Onsager's bound for 71 ions in a round harmonic trap

71 classical point ions move in three dimensions: 40 of kind A (charge q = 1), 25 of kind B (charge q = 2) and 6 of kind C (charge q = 3). A pair at distance r has the energy qq′/r, and the trap gives each particle qρ²/2, where ρ is its distance from the centre. Enclose the lowest energy E₀.

Bounds are rounded outwards (lower ones down, upper ones up). Gaps come from the printed bounds, and shares of the gap are rounded so that they add up.

Onsager's idea is to smear each charge over a ball of radius a. By Newton's theorem that can only lower the repulsions, and it adds the self-energy 3q²/(5a). The result is a charged fluid, whose energy is convex in its density, so it can't lie below the fluid's equilibrium.

The fluid. A layer that encloses the charge y balances at ρ³ = y, and adds (3/2)(y²)^(1/3) per unit charge, whose integral is 0.9(y⁵)^(1/3). Here y runs from 0 to 108, so ρ runs from 0 to 4.7622 and the energy is 2204.358.

Smearing also raises a particle's trap energy by (3/10)qa². The two costs are least at a³ = q, when the ball has the fluid's density, and then total 0.9q²/a. The table uses the unrounded a.
kind | a | cost each | cost in all
A | 1 | 0.9 | 36.000
B | 1.2599 | 2.85732 | 71.433
C | 1.4422 | 5.61623 | 33.697
Subtracting 141.130 gives E₀ ≥ 2063.22.

The best of 300 numerical descents gives 2063.22 ≤ E₀ ≤ 2064.96. Its particles lie at these ρ:
kind | fluid | crystal | 2a | median distance to the nearest particle of any kind
A | 0.00–4.76 | 11 at 1.92–2.45, 29 at 4.01–4.15 | 2.00 | 1.69
B | 0.00–4.76 | 1 at 0.18, 4 at 2.16–2.30, 20 at 3.74–3.88 | 2.52 | 1.93
C | 0.00–4.76 | 1 at 2.11, 5 at 3.64–3.74 | 2.88 | 2.04

Overlapping balls account for 14.4% of the gap (uncertified, from unrounded values): 61 AA pairs within 2.00, the closest at 1.57 (1.8%); 109 AB pairs within 2.26, the closest at 1.74 (5.0%); 36 AC pairs within 2.44, the closest at 1.96 (2.4%); 46 BB pairs within 2.52, the closest at 2.06 (3.4%); 20 BC pairs within 2.70, the closest at 2.27 (1.6%) and 3 CC pairs within 2.88, the closest at 2.52 (0.2%). The rest is the smeared crystal's energy above the fluid's. Relative to the correlation energy, 139.4, by which the crystal undercuts the 2204.358 of the fluid, the gap is 1.2%. Other shapes, each at its best size, do no better:
smearing | lower bound | gap
hollow spheres | 2056.18 | 6.3%
Gaussian clouds | 2058.44 | 4.7%
balls of one radius, 1.216 | 2060.72 | 3.0%

By the virial theorem the trap holds a third of E₀, so in any ground state its energy is between 687.74 and 688.32.